Weighted cluster bounds for the t–J–V model on the staggered dimer ladder at n = 3/4

Spin-½ electrons move on an infinite one-dimensional lattice with sites A, B, C and D in each cell, and the operators c are projected so that no site is doubly occupied. Each cell's bonds, with the far end's cell offset in brackets, are of three types:
  α (strong legs): A–B, D–C(1), with t = 1, V = 3, J = 0.4
  β (weak legs): C–D, B–A(1), with t = 0.5, V = 1.5, J = 0.1
  γ (rungs): A–C, B–D, with t = 0.5, V = 1.5, J = 0.1
Each site has three bonds.

  H = Σ_bonds [−t T_ij + V n_i n_j + J(S_i·S_j − (1/4) n_i n_j)],

with T_ij = Σ_σ (c†_iσ c_jσ + h.c.), n_i = n_i↑ + n_i↓ and S_i the spin at i. There are n = 3/4 electrons per site, or 3 per cell, and e is the ground-state energy per site. How well do clusters of 2 to 10 sites bound e from below?

Bounds are rounded outwards (lower ones down, upper ones up), and a tiny safety margin can shift even round values. Unless stated otherwise, gaps and percentages come from the printed numbers.

Single bonds. Sharing each site's terms equally among its bonds writes H − μ Σ n_i, with μ = 5.7, as a sum of two-site operators h.
  α, 2 per cell: h = −T_12 + 0.4 S_1·S_2 + 2.9 n_1 n_2 − 1.9(n_1 + n_2). With N = 0 to 2 electrons the lowest levels are 0, −2.9 and −1.2.
  β, 2 per cell: h = −0.5 T_12 + 0.1 S_1·S_2 + 1.475 n_1 n_2 − 1.9(n_1 + n_2). The levels are 0, −2.4 and −2.4.
  γ, 2 per cell: the same h as β.
A cell has ⟨Σ n_i⟩ = 3, so e ≥ [2 × (−2.9) + 2 × (−2.4) + 2 × (−2.4) + 5.7 × 3]/4 = 0.4250.

Upper bounds come from trial states. Uncorrelated sites, filled at random, have energy 1053/640. A Fermi sea with one fixed spin direction on each site in a doubled cell (hardly any net spin, densities that differ by up to 0.57 on equivalent sites) gives e ≤ 1.1625. Matrix-product states of bond dimension 16, 40 and 100 give e ≤ 1.0828, 1.0776 and 1.0755. A gap is the distance from a lower bound to 1.0755, relative to the energy 1053/640 − 1.0755 ≈ 0.5698 gained over the uncorrelated sites.

Anderson's clusters. Averaging a ground state over the lattice's symmetries keeps its energy and gives equivalent terms equal means. All sites are equivalent. So if a cluster operator h has the same total coefficient, for each type of term, as one cell of H − μ Σ n_i, then 4e − 3μ = ⟨h⟩, which is at least the lowest level λ of h over all sectors of particle number and Sᶻ. Each bound has its own best μ, and a cluster's means refer to a mixture of the lowest states of h with the right density. Several clusters (I, II, …) may share h, and then their λ add. In equal sharing, each of them counts once for every symmetric copy that it has per cell. The table gives the lower bound on e when each total is shared equally, and when the shares are optimized. Sites are named by position, so B1 is site B of cell 1.
row | sites | shape | bonds | largest sector | equal weights | optimized | gap | seconds
(a) | A0 B0 C0; A0 B0 A1 | path; path | 1α 1γ; 1α 1β | 6 | 0.4637 | 0.8658 | 37% | <0.1
(b) | A0 B0 C0 D0 | 4-ring | 1α 1β 2γ | 12 | 0.5567 | 0.9213 | 27% | <0.1
(c) | A0 B0 D0 A1 | star | 1α 1β 1γ | 12 | −0.2074 | 0.8947 | 32% | <0.1
(d) | A0 B0 C0 D0 C1 | 4-ring, one dangling site | 2α 1β 2γ | 30 | 0.5828 | 0.9828 | 16% | 0.1
(e) | A0 B0 D0 A1 B1 C1 | 4-ring, two dangling sites | 3α 1β 2γ | 90 | 0.5207 | 1.0152 | 11% | 0.1
(f) | A0 B0 C0 D0 A1 C1 | two 4-rings | 2α 2β 3γ | 90 | 0.6908 | 1.0111 | 11% | 0.1
(g) | A0 B0 C0 D0 A1 B1 C1 | two 4-rings, one dangling site | 3α 2β 3γ | 210 | 0.7510 | 1.0261 | 8.7% | 0.5
(h) | A0 B0 D0 A1 B1 C1 D1 C2 | two 4-rings, two dangling sites | 4α 2β 3γ | 560 | 0.6373 | 1.0301 | 8.0% | 0.7
(i) | A0 B0 C0 D0 A1 B1 C1 D1 | three 4-rings | 3α 3β 4γ | 560 | 0.7621 | 1.0304 | 7.9% | 0.8
(j) | A0 B0 C0 D0 A1 B1 C1 D1 C2 | three 4-rings, one dangling site | 4α 3β 4γ | 1680 | 0.8416 | 1.0432 | 5.7% | 5
(k) | A0 B0 D0 A1 B1 C1 D1 A2 B2 C2 | three 4-rings, two dangling sites | 5α 3β 4γ | 4200 | 0.8099 | 1.0501 | 4.5% | 8
(l) | A0 B0 C0 D0 A1 B1 C1 D1 A2 C2 | four 4-rings | 4α 4β 5γ | 4200 | 0.8556 | 1.0512 | 4.3% | 8
With equal weights (c), (e), (h) and (k) each lose to some smaller cluster. Optimized, (a) with 3 sites beats every equal-weight row. At equal size, optimized (e) beats (f) despite having fewer bonds.

Number the sites as listed, from 1. Row (a) has bonds α 12, γ 13 in I and α 12, β 23 in II. Its optimized weights, at μ = 7.59, round to
  h on I = −1.19 T_12 − T_13 + 0.4 S_1·S_2 + 0.2 S_1·S_3 + 3.37 n_1 n_2 + 2.95 n_1 n_3 − 8.19 n_1 − 4.39 n_2 − 3.93 n_3.
  h on II = −0.81 T_12 − T_23 + 0.4 S_1·S_2 + 0.2 S_2·S_3 + 2.43 n_1 n_2 + 2.95 n_2 n_3 − 3.06 n_1 − 6.86 n_2 − 3.93 n_3.
With 0, 1, 2, … electrons the lowest levels are about 0.00, −8.73, −10.510, −10.513 on I; 0.00, −7.31, −8.797, −8.793 on II. The proved minima give e ≥ [−10.5133 − 8.7967 + 7.59 × 3]/4 = 0.8650. A separate certificate, not shown, has less rounded coefficients, and its own minima over all particle numbers give 0.8658.

Row (d) has bonds α 12 45, β 34, γ 13 24. Its optimized weights, at μ = 6.42, round to
  h = −0.97 T_12 − 1.03 T_45 − T_34 − 0.36 T_13 − 0.64 T_24 + 0.33 S_1·S_2 + 0.47 S_4·S_5 + 0.2 S_3·S_4 + 0.16 S_1·S_3 + 0.04 S_2·S_4 + 3.11 n_1 n_2 + 2.69 n_4 n_5 + 2.95 n_3 n_4 + 1.06 n_1 n_3 + 1.89 n_2 n_4 − 4.49 n_1 − 5.28 n_2 − 4.35 n_3 − 8.6 n_4 − 2.96 n_5.
The levels are about 0.00, −9.10, −14.17, −15.330, −15.329, −14.62. The proved minimum gives e ≥ [−15.3299 + 6.42 × 3]/4 ≥ 0.9825. A separate certificate with less rounded coefficients gives 0.9828.

Row (e) has bonds α 12 36 45, β 24, γ 23 46. Its optimized weights, at μ = 6.36, round to
  h = −1.28(T_12 + T_45)/2 − 0.72 T_36 − T_24 − (T_23 + T_46)/2 + 0.6(S_1·S_2 + S_4·S_5)/2 + 0.2 S_3·S_6 + 0.2 S_2·S_4 + 0.2(S_2·S_3 + S_4·S_6)/2 + 4.28(n_1 n_2 + n_4 n_5)/2 + 1.52 n_3 n_6 + 2.95 n_2 n_4 + 2.95(n_2 n_3 + n_4 n_6)/2 − 4.38(n_1 + n_5)/2 − 14.44(n_2 + n_4)/2 − 6.62(n_3 + n_6)/2.
The levels are about 0.00, −8.34, −12.50, −14.81, −15.019, −15.023, −14.36. The proved minimum gives e ≥ [−15.0233 + 6.36 × 3]/4 ≥ 1.0141. A separate certificate with less rounded coefficients gives 1.0152.

Row (i) has bonds α 12 47 56, β 25 34 78, γ 13 24 57 68. In its certificate, at μ = 6.38, h is the sum over rows of the coefficient times the average of the operators.
operators | equal share | mean at equal shares (uncertified) | optimized coefficient, rounded
T_ij on α bonds, total −2:
  T_12, T_56 | 2/3 | 0.41 | −1.14
  T_47 | 1/3 | 0.90 | −0.86
T_ij on β bonds, total −1:
  T_25 | 1/3 | 0.69 | −0.72
  T_34, T_78 | 2/3 | 0.13 | −0.28
T_ij on γ bonds, total −1:
  T_13, T_68 | 1/2 | 0.01 | −0.18
  T_24, T_57 | 1/2 | 0.19 | −0.82
S_i·S_j on α bonds, total 0.8:
  S_1·S_2, S_5·S_6 | 2/3 | −0.28 | 0.65
  S_4·S_7 | 1/3 | −0.03 | 0.15
n_i n_j on α bonds, total 5.8:
  n_1 n_2, n_5 n_6 | 2/3 | 0.49 | 3.84
  n_4 n_7 | 1/3 | 0.05 | 1.96
S_i·S_j on β bonds, total 0.2:
  S_2·S_5 | 1/3 | −0.06 | 0.26
  S_3·S_4, S_7·S_8 | 2/3 | −0.22 | −0.06
n_i n_j on β bonds, total 2.95:
  n_2 n_5 | 1/3 | 0.20 | 1.16
  n_3 n_4, n_7 n_8 | 2/3 | 0.51 | 1.79
S_i·S_j on γ bonds, total 0.2:
  S_1·S_3, S_6·S_8 | 1/2 | −0.40 | −0.09
  S_2·S_4, S_5·S_7 | 1/2 | −0.03 | 0.29
n_i n_j on γ bonds, total 2.95:
  n_1 n_3, n_6 n_8 | 1/2 | 0.89 | 0.36
  n_2 n_4, n_5 n_7 | 1/2 | 0.23 | 2.59
n_i, total −25.52:
  n_1, n_6 | 1/4 | 0.90 | −4.46
  n_2, n_5 | 1/4 | 0.59 | −9.71
  n_3, n_8 | 1/4 | 0.99 | −2.05
  n_4, n_7 | 1/4 | 0.52 | −9.3
The levels are about 0.00, −6.00, −10.90, −13.61, −14.64, −14.976, −15.019, −14.991, −14.48. The proved minimum gives e ≥ [−15.0188 + 6.38 × 3]/4 = 1.0303. A separate certificate with less rounded coefficients gives 1.0304. Equal weights let ⟨n_1 n_3⟩ exceed ⟨n_2 n_4⟩ by 0.66, and the optimum brings both to about 0.53.

Reweighting (i) gains 0.2683, or 86% of its gap at equal weights. By the unrounded bounds of separate runs, reweighting only n_i gives 91% of that gain, only n_i n_j gives 61%, only T_ij gives 28% and only S_i·S_j gives 10%. Reweighting all but n_i gives 62%, all but n_i n_j gives 99%, all but T_ij gives 96% and all but S_i·S_j gives 98%.

The gap 0.0451 of (i) splits among the terms of H by the difference of their uncertified means:
term | coefficient per site | mean in the bound | in the best trial state | part of the gap
T_ij on α bonds | −0.5 | 0.4692 | 0.4456 | 0.012
T_ij on β bonds | −0.25 | 0.4270 | 0.3035 | 0.031
T_ij on γ bonds | −0.25 | 0.2401 | 0.2763 | −0.009
S_i·S_j on α bonds | 0.2 | −0.2631 | −0.2578 | 0.001
n_i n_j on α bonds | 1.45 | 0.5024 | 0.5032 | 0.001
S_i·S_j on β bonds | 0.05 | −0.1802 | −0.1058 | 0.004
n_i n_j on β bonds | 0.7375 | 0.5104 | 0.5216 | 0.008
S_i·S_j on γ bonds | 0.05 | −0.0064 | −0.0077 | −0.00007
n_i n_j on γ bonds | 0.7375 | 0.5273 | 0.5235 | −0.003

Result: 1.0512 ≤ e ≤ 1.0755, a gap of 4.3%. The lower bound comes from row (l), by a separate certificate that is not shown. The best mean-field energy found, 1.1625, is too high by 0.0870 to 0.1113.